Casimir inequalities for a spin-1 Heisenberg strip with three sites, two triangles and two squares per cell

Each cell n ∈ ℤ has spins aₙ, bₙ and cₙ of length 1 (ħ = 1), and

H = Σₙ [aₙ·bₙ + aₙ·cₙ + aₙ·aₙ₊₁ + bₙ·cₙ + bₙ·bₙ₊₁ + cₙ·aₙ₊₁].

Bound the ground-state energy per cell, e, in exact rationals by adding angular momenta.

Bounds and percentage ranges are rounded outwards (lower ends down, upper ends up), but a fraction's decimal after ≈ is rounded to the nearest. The gap and percentages come from the printed bounds.

Averaged over n, let x = ⟨aₙ·bₙ⟩, y = ⟨aₙ·cₙ⟩, z = ⟨aₙ·aₙ₊₁⟩, u = ⟨bₙ·cₙ⟩, v = ⟨bₙ·bₙ₊₁⟩ and w = ⟨cₙ·aₙ₊₁⟩, so that e = x + y + z + u + v + w. A block here is two groups of spins, with one coupling inside each and one between them. The pairs in a group of total length A add up to [A(A + 1) − Σs(s + 1)]/2, and groups of lengths A ≥ B have a scalar product in [−B(A + 1), AB]. A block's lowest level is a linear inequality on the means, and a linear program combines these.

Single bonds give x ≥ −2, y ≥ −2, z ≥ −2, u ≥ −2, v ≥ −2 and w ≥ −2, so e ≥ −2 − 2 − 2 − 2 − 2 − 2 = −12.

Blocks of three spins:
- With a₁ + c₁ of length 0, 1 or 2, 2 b₁·(a₁ + c₁) + a₁·c₁ is at least 0 − 2 = −2, −4 − 1 = −5 or −6 + 1 = −5, so 2x + y + 2u ≥ −5 (the last optimum had −10).
- With a₁ + c₁ of length 0, 1 or 2, 2 a₂·(a₁ + c₁) + a₁·c₁ is at least 0 − 2 = −2, −4 − 1 = −5 or −6 + 1 = −5, so y + 2z + 2w ≥ −5 (was −10).
- b₂·(b₁ + b₃) ≥ −1×(2 + 1), so v ≥ −3/2 (was −2).
Then e = (1/2)(2x + y + 2u) + (1/2)(y + 2z + 2w) + v ≥ −5/2 − 5/2 − 3/2 = −13/2 = −6.5. An optimal point is x = −3/2, y = 0, z = −1, u = −1, v = −3/2, w = −3/2.

Blocks of four spins:
- With a₁ + c₁ of length 0, 1 or 2, 2 (a₁ + c₁)·(b₁ + a₂) + 3 a₁·c₁ is at least 0 − 6 = −6, −6 − 3 = −9 or −12 + 3 = −9, so 2x + 3y + 2z + 2u + 2w ≥ −9 (was −10).
- a₂·(a₁ + c₁ + b₂) ≥ −1×(3 + 1), so x + z + w ≥ −4.
- b₂·(b₁ + a₂ + b₃) ≥ −1×(3 + 1), so x + 2v ≥ −4 (was −9/2).
- b₂·(b₁ + c₂ + b₃) ≥ −1×(3 + 1), so u + 2v ≥ −4.
Then e = (5/16)(2x + 3y + 2z + 2u + 2w) + (1/4)(x + z + w) + (1/8)(x + 2v) + (1/16)(y + 2z + 2w) + (3/8)(u + 2v) ≥ −45/16 − 1 − 1/2 − 5/16 − 3/2 = −49/8 = −6.125. An optimal point is x = −5/4, y = 1/2, z = −5/4, u = −5/4, v = −11/8, w = −3/2.

Blocks of five spins:
- b₂·(b₁ + a₂ + c₂ + b₃) ≥ −1×(4 + 1), so x + u + 2v ≥ −5 (was −21/4).
Then e = (1/4)(2x + 3y + 2z + 2u + 2w) + (1/2)(x + u + 2v) + (1/4)(y + 2z + 2w) ≥ −9/4 − 5/2 − 5/4 = −6. An optimal point is x = −1, y = 1/2, z = −5/4, u = −3/2, v = −5/4, w = −3/2. Such blocks of six gain nothing in x, y, z, u, v and w alone.

Bring in the uncoupled p = ⟨cₙ·cₙ₊₁⟩, q = ⟨cₙ·aₙ₊₂⟩, r = ⟨aₙ·cₙ₊₁⟩ and t = ⟨aₙ·aₙ₊₂⟩, which must cancel in the end:
- With a₂ + c₂ of length 0, 1 or 2, (a₂ + c₂)·(c₁ + b₂ + a₃) + 2 a₂·c₂ is at least 0 − 4 = −4, −4 − 2 = −6 or −8 + 2 = −6, so x + 2y + z + u + 2w + p ≥ −6.
- With a₁ + c₁ + c₂ + a₃ of length 0, 1, 2, 3 or 4, 3 a₂·(a₁ + c₁ + c₂ + a₃) + a₁·c₁ + a₁·c₂ + a₁·a₃ + c₁·c₂ + c₁·a₃ + c₂·a₃ is at least −4, −9, −10, −10 or −9, so 4y + 6z + 4w + p + q + r + t ≥ −10.
- With c₁ + a₂ of length 0, 1 or 2, (a₁ + a₃)·(c₁ + a₂) + 3 c₁·a₂ is at least 0 − 6 = −6, −3 − 3 = −6 or −6 + 3 = −3, so y + 2z + 3w + q ≥ −6.
- With a₁ + c₁ + a₃ of length 0, 1, 2 or 3, 3 a₂·(a₁ + c₁ + a₃) + a₁·c₁ + a₁·a₃ + c₁·a₃ is at least 0 − 3 = −3, −6 − 2 = −8, −9 + 0 = −9 or −12 + 3 = −9, so y + 6z + 3w + q + t ≥ −9.
- With c₂ + a₃ of length 0, 1 or 2, −c₁·(c₂ + a₃) + c₂·a₃ is at least 0 − 2 = −2, −1 − 1 = −2 or −2 + 1 = −1, so w − p − q ≥ −2.
- With c₂ + a₃ of length 0, 1 or 2, −a₁·(c₂ + a₃) + c₂·a₃ is at least 0 − 2 = −2, −1 − 1 = −2 or −2 + 1 = −1, so w − r − t ≥ −2.
- a₁·a₃ ≤ 1×1, so t ≤ 1.
Then e = (5/22)(2x + 3y + 2z + 2u + 2w) + (1/22)(x + 2y + z + u + 2w + p) + (1/2)(x + u + 2v) + (1/22)(4y + 6z + 4w + p + q + r + t) + (1/88)(y + 2z + 3w + q) + (3/88)(y + 6z + 3w + q + t) + (1/11)(w − p − q) + (1/22)(w − r − t) − (3/88)t ≥ −45/22 − 3/11 − 5/2 − 5/11 − 3/44 − 27/88 − 2/11 − 1/11 − 3/88 = −131/22 ≈ −5.9545. An optimal point is x = −13/11, y = 5/11, z = −1, u = −15/11, v = −27/22, w = −18/11, p = −1/11, q = 5/11, r = −7/11, t = 1.

All two-group blocks of up to six among seven consecutive spins (ordered a₁, b₁, c₁, a₂, …), with 18 unknowns, give e ≥ −11/2 = −5.5 from 10 inequalities, a separate certificate that is not printed. The uncoupled p, q, r and t were picked with hindsight, by trying subsets of the means in this program's certificate.

From above, take products of blocks in which two groups at full length are coupled to their least total spin. The projection theorem gives the moments, and a bond between blocks has their product. Periods of 1, 2 and 3 cells were searched.
- Single spins, repeated every two cells: point a₁, c₁, b₂ up and b₁, a₂, c₂ down. Then x = −1, y = 1, z = −1, u = −1, v = −1 and w = −1, so e ≤ −4.
- Pairs: nothing lower was found.
- Up to four spins, repeated every two cells: couple b₁ + a₂ (spin 2) with c₁ to total spin 1, pointing down, so that, for example, ⟨b₁·c₁⟩ = −3/2, ⟨bᶻ₁⟩ = −3/4 and ⟨cᶻ₁⟩ = 1/2; likewise b₂ + a₃ with c₂, pointing up. Then x = −9/16, y = 3/8, z = −9/16, u = −3/2, v = −9/16 and w = −3/2, so e ≤ −69/16 = −4.3125.

Numerically, locally translation-invariant density matrices on 7 spins certify e ≥ −5.472 (0.4 s for the best cluster tried), and a matrix-product state of bond dimension 32 certifies e ≤ −5.145 (2 s). The gap between the rational bounds −11/2 (from all two-group blocks) and −69/16 is 1.19, about 23% of |e| ≈ 5.145. By the numerical bounds, the rational lower bound's own error is 2 to 30% of that gap.

The matrix-product state has x = −1.094, y = 0.811, z = −1.000, u = −1.319, v = −1.084, w = −1.459, p = −0.753, q = 0.770, r = −0.597 and t = 0.624 (uncertified). Its excess over −131/22, which includes its own error, is the sum of each inequality's slack times its multiplier:

inequality | slack | multiplier | product
2x + 3y + 2z + 2u + 2w ≥ −9 | 1.689 | 5/22 | 0.384
x + 2y + z + u + 2w + p ≥ −6 | 0.538 | 1/22 | 0.024
x + u + 2v ≥ −5 | 0.419 | 1/2 | 0.210
4y + 6z + 4w + p + q + r + t ≥ −10 | 1.452 | 1/22 | 0.066
y + 2z + 3w + q ≥ −6 | 1.204 | 1/88 | 0.014
y + 6z + 3w + q + t ≥ −9 | 0.828 | 3/88 | 0.028
w − p − q ≥ −2 | 0.524 | 1/11 | 0.048
w − r − t ≥ −2 | 0.514 | 1/22 | 0.023
t ≤ 1 | 0.376 | 3/88 | 0.013

These products, from the rounded means, add up to 0.810.

With coupling J on the w bonds, e = x + y + z + u + v + Jw. Keep to coupled pairs. Other blocks then matter too:
- a₂·(a₁ + a₃) ≥ −1×(2 + 1), so z ≥ −3/2.
- With a₁ + c₁ of length 0, 1 or 2, b₁·(a₁ + c₁) + 2 a₁·c₁ is at least 0 − 4 = −4, −2 − 2 = −4 or −3 + 2 = −1, so x + 2y + u ≥ −4.
- c₁·(b₁ + a₂) ≥ −1×(2 + 1), so u + w ≥ −3.
- a₂·(c₁ + b₂) ≥ −1×(2 + 1), so x + w ≥ −3.
- With c₁ + a₂ of length 0, 1 or 2, a₁·(c₁ + a₂) + 2 c₁·a₂ is at least 0 − 4 = −4, −2 − 2 = −4 or −3 + 2 = −1, so y + z + 2w ≥ −4.

J | optimal x, y, z, u, v, w | e ≥
0 to 2/3 | −1, −1, −3/2, −1, −3/2, 1/2 | −6 + (1/2)J
2/3 to 1 | −1, 0, −3/2, −1, −3/2, −1 | −5 − J
1 to 3 | −5/4, 1/2, −1, −5/4, −5/4, −7/4 | −17/4 − (7/4)J
3 to 4 | −1, −1, 1, −1, −3/2, −2 | −7/2 − 2J